Quantum free energy of a curved valley at T = 1

With ħ and Boltzmann's constant 1, H = (p_x² + p_y²)/2 + V on the whole plane, and V = (1/2)x² + 2y² + (1/4)(x² − y)². Bound F = −T ln Z, where Z = tr e^(−H/T).

Bounds are rounded outwards (lower ones down, upper ones up), and the gaps between them come from the printed numbers, unless stated otherwise.

Expanded, V = (1/4)x⁴ − (1/2)x²y + (1/2)x² + (9/4)y².

Take a Gaussian state centred at (0, 1/10) with covariances [1/2, 0; 0, 3/10] in position and [6/5, 0; 0, 7/5] in momentum. By Wick, ⟨x⁴⟩ = 3/4, ⟨x²y⟩ = 1/20, ⟨x²⟩ = 1/2 and ⟨y²⟩ = 31/100, so ⟨H⟩ = 13/10 + 3/16 − 1/40 + 1/4 + 279/400 = 241/100. The covariances' product has eigenvalues (n + ½)² = 21/50, 3/5, and those Bose occupations give the entropy S = Σ[(n + 1)ln(n + 1) − n ln n] ≈ 1.1055. Any state has ⟨H⟩ − TS ≥ F (Gibbs–Bogoliubov), so F ≤ 1.3045.

Oscillator states |n,m⟩ of frequencies 11/7 and 15/7 have ⟨H⟩ ≈ 0.15186n² + 1.2558n + 2.1214m + 1.6886, whose lowest values are 1.689, 3.096, 3.810, 4.808, 5.218, 5.931. By Peierls's inequality their Boltzmann factors sum to at most Z, so all those with n, m ≤ 17 together give F ≤ 1.3021.

From below, V = (3/4)x² + 2y² − (1/4)y − 1/16 + P with P = (1/4)(x² − y − 1/2)² ≥ 0. Dropping P lowers every level, and leaves a harmonic well with floor −9/128 at (0, 1/16) and ω² = 3/2, 4. The floor plus Σ T ln(2 sinh(ω/2T)), about −0.07031 + 0.26447 + 0.85459, gives F ≥ 1.0487.

Golden–Thompson, tr e^(A+B) ≤ tr e^A e^B, puts F above its classical value: Z ≤ (T/2π) ∫e^(−V/T). The first factor is 0.15915, and interval arithmetic puts the integral at most 2.3225, so F ≥ 0.9952.

Jensen's inequality for paths about their centroid (Feynman–Hibbs) smears V with variance 1/(12T) = 1/12 into (1/4)x⁴ − (1/2)x²y + (5/8)x² + (9/4)y² − (1/24)y + 15/64. The same formula then bounds Z from below, with an integral of at least 1.73695, so F ≤ 1.2858.

Another split, picked for its gap in a larger basis, is V = (5/2)x² + 2y² − 2y − 4 + P with P = (1/4)(x² − y − 4)². Now keep P, and let Π project on the harmonic well's states of few quanta. The levels of ΠHΠ bound F from above. Replacing P by the smaller PΠ(ΠPΠ)⁻¹ΠP (Bazley–Fox) bounds it from below, and changes only finitely many harmonic levels, so the rest sum exactly. Gaps are relative to the estimated mean energy above V's minimum, Δ ≈ 2.38.
quanta | states | F ≥ | F ≤ | gap/Δ | time
1 | 3 | 0.098 | 1.642 | 65% | <0.01 s
2 | 6 | 0.944 | 1.400 | 19% | <0.01 s
4 | 15 | 1.266 | 1.285 | 0.80% | <0.01 s
6 | 28 | 1.27565 | 1.27636 | 0.030% | <0.01 s
8 | 45 | 1.275875 | 1.275941 | 0.0028% | 0.01 s
12 | 91 | 1.2758867 | 1.2758874 | 2.9×10⁻⁵% | 0.03 s
With 15 states the first levels lie in [1.6753, 1.6755], [3.054, 3.059], [3.777, 3.782], [4.70, 4.74], [5.11, 5.20], [5.80, 5.95]. With the first split, 45 states would leave an unrounded gap of 0.028% of Δ. That split's harmonic bound beats the first row's lower bound.

These are the bounds on F over a range of temperatures, with each simple method's parameters chosen anew.
T | harmonic: F ≥ | classical: F ≥ | 91 states | Gaussian: F ≤ | Peierls: F ≤ | Hibbs: F ≤
2 | −0.851 | −0.586 | [−0.427, −0.425] | −0.349 | −0.370 | −0.424
1 | 1.048 | 0.995 | [1.275, 1.276] | 1.305 | 1.303 | 1.286
1/2 | 1.487 | 1.151 | [1.636, 1.637] | 1.648 | 1.649 | 1.695
1/4 | 1.543 | 0.907 | [1.674, 1.675] | 1.683 | 1.683 | 1.972